A Delsarte–Yudin test of an extended cyclic code of length 32 and dimension 6 over GF(2) as a ground state of exp(−r²) on S³¹

N = 64 classical particles lie on the unit sphere in ℝ³², and r is the chord between two. The energy E sums exp(−r²) over all 2016 pairs, and E₀ is its minimum. The candidate is the sequences of length 31 over GF(2) that obey the linear recurrence with characteristic polynomial z⁶ + z⁵ + z⁴ + 1, each followed by its sum, with each symbol replaced by ±1 and the whole vector normalized.

Bounds are rounded outwards (lower ones down, upper ones up).

Words that differ in w places have the inner product 1 − (1/16)w. The code is linear, and listing it gives each word's partners as 62 at w = 16, 1 at w = 32.

With t = x·y = 1 − r²/2, a pair has f(t) = exp(2t − 2). The zonal polynomials of S³¹ are P₁ = t, P₂ = (32t² − 1)/31, P₃ = (34t³ − 3t)/31, P₄ = (408t⁴ − 68t² + 1)/341, … Decimals are calculated from unrounded values, and then rounded.
t | partners n | f | P₂ | P₃ | P₄
−1 | 1 | 0.0183156389 | 1 | −1 | 1
0 | 62 | 0.135335283 | −1/31 | 0 | 1/341
So E/N = ½ Σ n f = 4.2045516. The candidate's structure factors S_k = 1 + Σ n P_k are S₁ = 0, S₂ = 0, S₃ = 0, S₄ = 24/11, so it's a 3-design. Any configuration's S_k are sums of squares, and for h = Σ c_k P_k,
2E/N = 64c₀ − h(1) + Σ n (f − h) + Σ_(k≥1) c_k S_k.
A bound needs h ≤ f and c₁, c₂, … ≥ 0.

Equality needs h to touch f at each of the candidate's values of t, tangentially except at −1. That takes degree 2, which the design's strength covers. The divided differences of f at −1, 0, 0 are
order 0: 0.0183156389, 0.135335283, 0.135335283
order 1: 0.117019644, 0.270670566
order 2: 0.153650922
Newton's products expand as
t + 1 = 1 + P₁
(t + 1)t = 1/32 + P₁ + (31/32) P₂
So h = 0.140136875 + 0.270670566 P₁ + 0.148849331 P₂. The slack f − h = (t + 1)t² f⁽³⁾(ξ)/6 is nonnegative, like every derivative of f.

Hence E₀/N ≥ (64c₀ − h(1))/2 ≈ (64 × 0.140136875 − 0.559656772)/2. Both slack sums vanish exactly on the candidate, so it is a ground state, and 4.204551 ≤ E₀/N ≤ 4.204552. Newton's products have no negative coefficient on P₁, P₂, …, so the proof works for every f with nonnegative derivatives: the candidate is universally optimal in Cohn and Kumar's sense.

Lower degrees give 4.129 (degree 1, contacts at −0.016).